Bose–Hubbard model on the chain of linked squares at filling 1

Each site of the infinite chain of linked squares (rings ABAB, each joined to the next by a link between A sites) holds any number of bosons, n = b†b. An A site (1/2 of all) has 2 ring bonds and 1 link bond, and a B site has 2 ring bonds.
H = −Σ_ring K_ij − ¼ Σ_link K_ij + Σ u_i, with K_ij = b_i†b_j + h.c. and u = n(n − 1).
Bound e, the lowest energy per site at mean density ⟨n⟩ = 1.

Bounds and percentage ranges are rounded outwards (lower ends down, upper ends up). Gaps and other percentages come from the printed numbers.

Anderson's bound writes H as a sum of overlapping cluster Hamiltonians h, each at least its lowest level. A chemical potential handles the density: replacing u by v = u + 0.5n shifts e by 0.5. Each h conserves N = Σ n, so small N can be diagonalized (levels at or near the minimum are rounded down, to certified floors). For the tail of large N, h is bounded by a sum of one-site floors, since ±K_ij ≤ n_i + n_j.
A ring bond, from A to B, has h = −K₁₂ + (4/9)v₁ + ½v₂. On |0, 2⟩, |1, 1⟩, |2, 0⟩ it is [3/2, −√2, 0; −√2, 17/36, −√2; 0, −√2, 4/3]. For N = 0…4 the lowest levels are 0, −0.764, −1.1117, −1.01, −0.454. For whole n the floor is (4/9)n² − (11/9)n ≥ n − 8/3 on A and 0.5n² − 1.25n ≥ n − 2.5 on B, so h ≥ N − 31/6, which is at least −0.1667 from N = 5 on.
A link bond has h = −¼K₁₂ + (1/9)(v₁ + v₂). On |1, 1⟩, |2, 0⟩ (symmetrized) it is [1/9, −1/2; −1/2, 1/3]. For N = 0…4 the lowest levels are 0, −0.194, −0.29, −0.28, −0.162. For whole n the floor is (1/9)n² − (11/36)n ≥ 0.2n − 17/30 on each end, so h ≥ 0.2N − 17/15, which is at least −0.1334 from N = 5 on.
So e ≥ −0.5 − 1.1117 + 1/4 × (−0.29) ≥ −1.685.

For the star of bonds around an A site, let h be 0.99u + 0.6n at the centre, plus the mean of u + 0.69n − 2K over its 2 ring neighbours, plus 0.01u + 0.09n − 0.125K for its link neighbour. For N = 0…7 the lowest levels are 0, −0.954, −1.491, −1.6774, −1.6783, −1.642, −1.576, −1.486, and none is below −1.374 from there to N = 16. For whole n the floor is 0.99n² − 2.515n ≥ 0.2n − 1.725 on the centre, 0.5n² − 1.155n ≥ 0.2n − 0.855 on each of 2 tips and 0.01n² − 0.045n ≥ 0.2n − 1.5 on one tip, so h ≥ 0.2N − 4.935, which is at least −1.535 from N = 17 on. The stars add up to H with u replaced by u + 0.69n, so e ≥ −0.69 + 1/2 × (−1.6783) ≥ −1.530.

Trial states bound e from above. The best Gutzwiller product of one-site states that was found has probabilities P(0), P(1), … ≈ 0.256, 0.496, 0.213, 0.033, 0.002, <0.001, … with |⟨b⟩| = 0.98 on A, and 0.278, 0.502, 0.192, 0.026, 0.002, <0.001, … with |⟨b⟩| = 0.95 on B. From its unrounded amplitudes, on-site energy 0.605 and hopping −1.976 give e ≤ −1.371. Products of clusters of 2 sites, holding 1/2 of the ring bonds, give −1.394. Matrix-product states of bond dimension 2, 4, 8 and 12 give −1.441, −1.461, −1.466 and −1.466.

In the table, a cluster's bonds first have equal weights within a class, each with its share of its ends. Then each u, n and bond gets its own weight. The chemical potential is optimized for every entry. Sectors up to the listed N (lower for a row's smaller clusters) are certified one by one, on symmetric states, which hold the lowest level by Perron–Frobenius. A double star is a bond and every bond that touches it. 'With all neighbours' adds every adjacent site, and all bonds among them. A ball of radius 2 has the sites within two steps of one, and their bonds. An asterisk means that the tail's floor is reached, so a higher N could do better. Gaps from the reweighted bounds to −1.466 are relative to T = 1.99, the size of the hopping energy in the matrix-product state.
clusters | sites | N ≤ | states in the largest sector | e ≥ (equal) | e ≥ (reweighted) | gap | seconds
bonds | 2, 2 | 24 | 25 | −1.684 | −1.684 | 11% | 0.4
stars | 4, 3 | 21 | 1078 | −1.548 | −1.529* | 3.2% | 4
4-rings + link bonds | 4, 2 | 10 | 91 | −1.533 | −1.531 | 3.3% | 0.3
double stars | 5, 6 | 31 | 54264 | −1.514 | −1.498* | 1.6% | 120
bonds with all neighbours | 5, 6 | 31 | 54264 | −1.508 | −1.494* | 1.4% | 37
4-rings with all neighbours | 6 | 23 | 27118 | −1.488 | −1.486 | 1.0% | 12
balls of radius 2 | 7, 6 | 21 | 93093 | −1.495 | −1.486* | 1.0% | 68

For the balls of radius 2, leaving the weights of n, of u or of the bonds unoptimized gives −1.488, −1.492 or −1.493. With all weights free, also making equivalent sites agree on every P(n) up to n = 4 adds nothing visible. Thus −1.486 ≤ e ≤ −1.466, and the Gutzwiller bound is too high by 4.7% to 5.8% of T.

With the hopping scaled by s, using reweighted stars:
s | e ≥ | Gutzwiller e ≤ | its largest |⟨b⟩|
1/4 | −0.159 | −0.056 | 0.72
1/2 | −0.558 | −0.428 | 0.91
3/4 | −1.031 | −0.885 | 0.96
5/4 | −2.039 | −1.870 | 0.99
3/2 | −2.554 | −2.378 | 1.00
2 | −3.596 | −3.408 | 1.01
As e is concave in s, the true hopping energy at s = 1 is at least (−3.596 + 1.466)/1 = −2.13 and at most (−1.466 + 0.558)/0.5 = −1.816.